Bounds along a uniform stretch of LiHe₂⁵⁺ (isosceles triangle with apex angle 90°)

Two electrons move in the continuum around fixed nuclei: He(1) and He(2) are each a distance R from Li, at an angle of 90°. In atomic units Ĥ = h₁ + h₂ + 1/r₁₂ + 14.8284…/R, with h = −∇²/2 − 2/r_He(1) − 3/r_Li − 2/r_He(2), and the last term of Ĥ is the Coulomb energy among the centres. A third electron is also added, with its own h and repulsions. The point group is C2v, with He(1) at (0, 0.71, −0.30)R, Li at (0, 0, 0.40)R and He(2) at (0, −0.71, −0.30)R. Enclose the lowest singlet, triplet, doublet and quartet at R = 0.6, 1 and 2, and the two-electron levels between those sizes.

Bounds are rounded outwards (lower ones down, upper ones up), with a²L rounded down and the tangents' coefficients up. Gaps come from the printed numbers.

Certified lower bounds on the lowest few levels of h are:

R | 1a₁ | 2a₁ | 1b₂ | 1b₁
0.6 | −11.391 | −5.905 | −6.393 | −4.885
1 | −8.719 | −5.573 | −5.658 | −4.110
2 | −6.525 | −4.318 | −4.221 | −2.986

The electrons' repulsion is positive, so filling those levels gives a lower bound, called bare. Bazley's bound restores part of the repulsion, by the Cauchy–Schwarz inequality 1/r₁₂ ≥ (Q r₁₂ Q)⁻¹ on a set Q of orbital pairs. Correlated Gaussians give the upper bound. If that lies below Bazley's bound ρ on the next level of the same symmetry (or a later one, if several are treated together), their residual, weighted by the inverse kinetic energy, gives a third lower bound (Temple and Lehmann). The lowest singlet has no node and so is totally symmetric, while for other spins the lower bounds are taken over every symmetry and Gaussians are tried in the likeliest. The leading configurations' weights are uncertified. These first tables omit the Coulomb energy among the centres, and give in brackets the gap to the upper bound as a share of the trial function's mean electron repulsion W.

R | lowest singlet found | W | bare | Bazley | ρ | best enclosure
0.6 | ¹A₁ (1a₁)² 99% | 1.867 | −22.782 | −20.926 (6.2%) | −15.806 | [−20.8094603, −20.8094467] (0.00073%)
1 | ¹A₁ (1a₁)² 97% | 1.502 | −17.438 | −15.896 (7.0%) | −13.024 | [−15.7903716, −15.7903517] (0.0013%)
2 | ¹A₁ (1a₁)² 94%, 1a₁ 2a₁ 3% | 1.493 | −13.050 | −11.499 (9.7%) | −10.229 | [−11.3546142, −11.3545934] (0.0014%)

R | lowest triplet found | W | bare | Bazley | ρ | best enclosure
0.6 | ³B₂ 1a₁ 1b₂ over 99% | 1.125 | −17.784 | −16.647 (1.8%) | −13.551 | [−16.6262637, −16.6262138] (0.0044%)
1 | ³B₂ 1a₁ 1b₂ over 99% | 0.877 | −14.377 | −13.490 (2.3%) | −10.921 | [−13.4700437, −13.4700043] (0.0045%)
2 | ³A₁ 1a₁ 2a₁ 99% | 0.538 | −10.843 | −10.298 (3.6%) | −8.759 | [−10.2784205, −10.2783843] (0.0067%)

The other symmetries are above −13.3613961 at R = 1 and above −10.1972144 at 2, so ³B₂ and ³A₁ cross between those sizes.

R | lowest doublet found | W | bare | Bazley | ρ | best enclosure
0.6 | ²B₂ | 4.144 | −29.175 | −24.926 (4.3%) | −22.488 | [−24.75660, −24.74919] (0.18%)
1 | ²B₂ | 3.260 | −23.096 | −19.716 (4.5%) | −17.463 | [−19.5969, −19.5695] (0.84%)
2 | ²A₁ | 2.589 | −17.368 | −14.712 (6.6%) | −13.592 | [−14.671, −14.5406] (5.0%)

R | lowest quartet found | W | bare | Bazley | ρ | best enclosure
0.6 | ⁴B₂ | 3.102 | −23.689 | −20.479 (1.7%) | −19.213 | [−20.4446, −20.4265] (0.58%)
1 | ⁴B₂ | 2.470 | −19.950 | −17.420 (1.9%) | −15.668 | [−17.3947, −17.3736] (0.85%)
2 | ⁴B₂ | 1.426 | −15.064 | −13.607 (2.3%) | −11.965 | [−13.58049, −13.57485] (0.40%)

R | triplet − singlet with Bazley's bounds | with the best
0.6 | [4.1624467, 4.2997862] | [4.1831830, 4.1832465]
1 | [2.3003517, 2.4259957] | [2.3203080, 2.3203673]
2 | [1.0565934, 1.2206157] | [1.0761729, 1.0762299]

Scaling lengths by R turns R²Ĥ into a kinetic energy plus R times a fixed potential, so for the total energy R²E is concave. At each size a, adding the centres' unrounded energy gives totals L ≤ E ≤ U. Chords of a²L bound R²E from below, and the trial function, of kinetic energy T, gives the tangent a²T + a(U − T)R from above. U is raised by 0.0001, which covers the rounding of T for R ≥ a/2.

a | singlet [L, U] | T | a²L | tangent | halfway to the next size
0.6 | [3.9045, 3.9047] | 9.8732 | 1.4056 | 3.5544 − 3.5811R | E(0.8) ∈ [0.34, 1.08]
1 | [−0.9620, −0.9618] | 7.2722 | −0.9620 | 7.2722 − 8.2340R | E(1.5) ∈ [−3.8, −2.2]
2 | [−3.9405, −3.9402] | 7.0202 | −15.7620 | 28.0808 − 21.9208R | —

a | triplet [L, U] | T | a²L | tangent | halfway to the next size
0.6 | [8.0877, 8.0880] | 10.2939 | 2.9115 | 3.7059 − 1.3235R | E(0.8) ∈ [3.33, 4.09]
1 | [1.3583, 1.3586] | 7.6533 | 1.3583 | 7.6533 − 6.2947R | E(1.5) ∈ [−2.3, −0.9]
2 | [−2.8643, −2.8640] | 6.5402 | −11.4572 | 26.1608 − 18.8084R | —